Temple's inequality by Wick ordering in two dimensions

(a) A particle in two dimensions has H = −∇² + V with V = x⁴/10 + x³y/5 + x²y²/5 + y⁴/2 + y² (ħ²/2m = 1). E₀ is its lowest energy. Enclose E₀ from the mean and variance of H in a Gaussian.
(b) As in (a), with V = x⁴/5 + x³y/5 + x²y²/5 + y⁴/2 + y².
(c) As in (a), with V = x⁴/2 + x³y/5 + x²y²/5 + y⁴/2 + y².

Bounds are rounded outwards (lower ones down, upper ones up), and energy variances are rounded up. Gaps and percentages come from the rounded numbers as printed.

(a) The ground state is unchanged by every reversal of coordinates that keeps V; let E₁ be the next such level. With V₀ = 4x²/9 + y²,
  V − V₀ = (1/10)(x² + xy − y²/4 − 20/9)² + (79/160)(4xy/79 + y² − 260/711)² + (47/316)(xy + 14/9)² + y²/4 − 149/162
V₀'s first such excited state is the one that grows as x² times its Gaussian, at 2/3 + 1 + 4/3 + 4/3 = 13/3, so E₁ ≥ 13/3 − 149/162 > 17/5 = ρ. If E₁ ≥ ρ, then (H − E₀)(H − ρ) ≥ 0, so a state of mean energy η < ρ and variance σ² gives Temple's bounds η − σ²/(ρ − η) ≤ E₀ ≤ η.

If a Gaussian φ² gives x the variance α, the Wick powers :x²: = x² − α, :x³: = x³ − 3αx and :x⁴: = x⁴ − 6αx² + 3α² are orthogonal, with ⟨(:xⁿ:)²⟩ = n!αⁿ. Mixed powers are their products. In them, the constant term of Hφ/φ is η and the rest gives σ².

Take φ = e^(−x²/2 − y²), with variances (1/2, 1/4). Then
  Hφ/φ = x⁴/10 + x³y/5 + x²y²/5 + y⁴/2 − x² − 3y² + 3
    = (1/10):x⁴: + (1/5):x³y: + (1/5):x²y²: + (1/2):y⁴: − (13/20):x²: + (3/10):xy: − (43/20):y²: + 311/160
  σ² = (1/10)²(3/2) + (1/5)²(3/16) + (1/5)²(1/16) + (1/2)²(3/32) + (13/20)²(1/2) + (3/10)²(1/8) + (43/20)²(1/8) ≤ 0.849
with 68% of that from :y²:. So η = 311/160 and E₀ ≥ 311/160 − 0.849/(17/5 − 311/160) > 1.360.

Take φ = e^(−3x²/8 − 3y²/4), with variances (2/3, 1/3). Then
  Hφ/φ = x⁴/10 + x³y/5 + x²y²/5 + y⁴/2 − 9x²/16 − 5y²/4 + 9/4
    = (1/10):x⁴: + (1/5):x³y: + (1/5):x²y²: + (1/2):y⁴: − (23/240):x²: + (2/5):xy: − (7/60):y²: + 649/360
  σ² = (1/10)²(128/27) + (1/5)²(16/27) + (1/5)²(16/81) + (1/2)²(8/27) + (23/240)²(8/9) + (2/5)²(2/9) + (7/60)²(2/9) ≤ 0.2
with 37% of that from :y⁴:. So η = 649/360 and E₀ ≥ 649/360 − 0.2/(17/5 − 649/360) = 69451/41400 > 1.677.

So 1.677 ≤ E₀ ≤ 1.803, a gap of 7.1% of the zero-point energy. Numerically (uncertified) E₀ ≈ 1.7747. On the same scale the lower bounds 1.360 and 1.677 miss it by 23% and 5.5%, and the upper bounds 1.944 and 1.803 by 9.5% and 1.6%.

(b) With V₀ = x² + y²,
  V − V₀ = (1/5)(x² + xy/2 − y²/3 − 5/2)² + (43/90)(3xy/43 + y² − 30/43)² + (145/516)(xy + 141/145)² + y²/3 − 507/290
V₀'s first such excited state is the one that grows as x² times its Gaussian, at 1 + 1 + 2 + 2 = 6, so E₁ ≥ 6 − 507/290 > 21/5 = ρ.

Take φ = e^(−x²/2 − y²), with variances (1/2, 1/4). Then
  Hφ/φ = x⁴/5 + x³y/5 + x²y²/5 + y⁴/2 − x² − 3y² + 3
    = (1/5):x⁴: + (1/5):x³y: + (1/5):x²y²: + (1/2):y⁴: − (7/20):x²: + (3/10):xy: − (43/20):y²: + 323/160
  σ² = (1/5)²(3/2) + (1/5)²(3/16) + (1/5)²(1/16) + (1/2)²(3/32) + (7/20)²(1/2) + (3/10)²(1/8) + (43/20)²(1/8) ≤ 0.744
with 78% of that from :y²:. So η = 323/160 and E₀ ≥ 323/160 − 0.744/(21/5 − 323/160) > 1.677.

Take φ = e^(−x²/2 − 3y²/4), with variances (1/2, 1/3). Then
  Hφ/φ = x⁴/5 + x³y/5 + x²y²/5 + y⁴/2 − x² − 5y²/4 + 5/2
    = (1/5):x⁴: + (1/5):x³y: + (1/5):x²y²: + (1/2):y⁴: − (1/3):x²: + (3/10):xy: − (3/20):y²: + 29/15
  σ² = (1/5)²(3/2) + (1/5)²(1/4) + (1/5)²(1/9) + (1/2)²(8/27) + (1/3)²(1/2) + (3/10)²(1/6) + (3/20)²(2/9) ≤ 0.225
with 33% of that from :y⁴:. So η = 29/15 and E₀ ≥ 29/15 − 0.225/(21/5 − 29/15) = 7483/4080 > 1.834.

So 1.834 ≤ E₀ ≤ 1.934, a gap of 5.3% of the zero-point energy. Numerically (uncertified) E₀ ≈ 1.8985. On the same scale the lower bounds 1.677 and 1.834 miss it by 12% and 3.4%, and the upper bounds 2.019 and 1.934 by 6.3% and 1.9%.

(c) With V₀ = 25x²/16 + 25y²/16,
  V − V₀ = (1/2)(x² + xy/5 − 25/16)² + (1/2)(y² − 9/16)² + (9/50)(xy + 125/144)² − 6979/4608
V₀'s first such excited state is the one that grows as x² times its Gaussian, at 5/4 + 5/4 + 5/2 + 5/2 = 15/2, so E₁ ≥ 15/2 − 6979/4608 > 59/10 = ρ.

Take φ = e^(−x²/2 − y²), with variances (1/2, 1/4). Then
  Hφ/φ = x⁴/2 + x³y/5 + x²y²/5 + y⁴/2 − x² − 3y² + 3
    = (1/2):x⁴: + (1/5):x³y: + (1/5):x²y²: + (1/2):y⁴: + (11/20):x²: + (3/10):xy: − (43/20):y²: + 359/160
  σ² = (1/2)²(3/2) + (1/5)²(3/16) + (1/5)²(1/16) + (1/2)²(3/32) + (11/20)²(1/2) + (3/10)²(1/8) + (43/20)²(1/8) ≤ 1.15
with 50% of that from :y²:. So η = 359/160 and E₀ ≥ 359/160 − 1.15/(59/10 − 359/160) = 7223/3744 > 1.929.

Take φ = e^(−5x²/8 − 3y²/4), with variances (2/5, 1/3). Then
  Hφ/φ = x⁴/2 + x³y/5 + x²y²/5 + y⁴/2 − 25x²/16 − 5y²/4 + 11/4
    = (1/2):x⁴: + (1/5):x³y: + (1/5):x²y²: + (1/2):y⁴: − (71/240):x²: + (6/25):xy: − (17/100):y²: + 257/120
  σ² = (1/2)²(384/625) + (1/5)²(16/125) + (1/5)²(16/225) + (1/2)²(8/27) + (71/240)²(8/25) + (6/25)²(2/15) + (17/100)²(2/9) ≤ 0.278
with 55% of that from :x⁴:. So η = 257/120 and E₀ ≥ 257/120 − 0.278/(59/10 − 257/120) > 2.067.

So 2.067 ≤ E₀ ≤ 2.142, a gap of 3.5% of the zero-point energy. Numerically (uncertified) E₀ ≈ 2.1129. On the same scale the lower bounds 1.929 and 2.067 miss it by 8.7% and 2.2%, and the upper bounds 2.244 and 2.142 by 6.2% and 1.4%.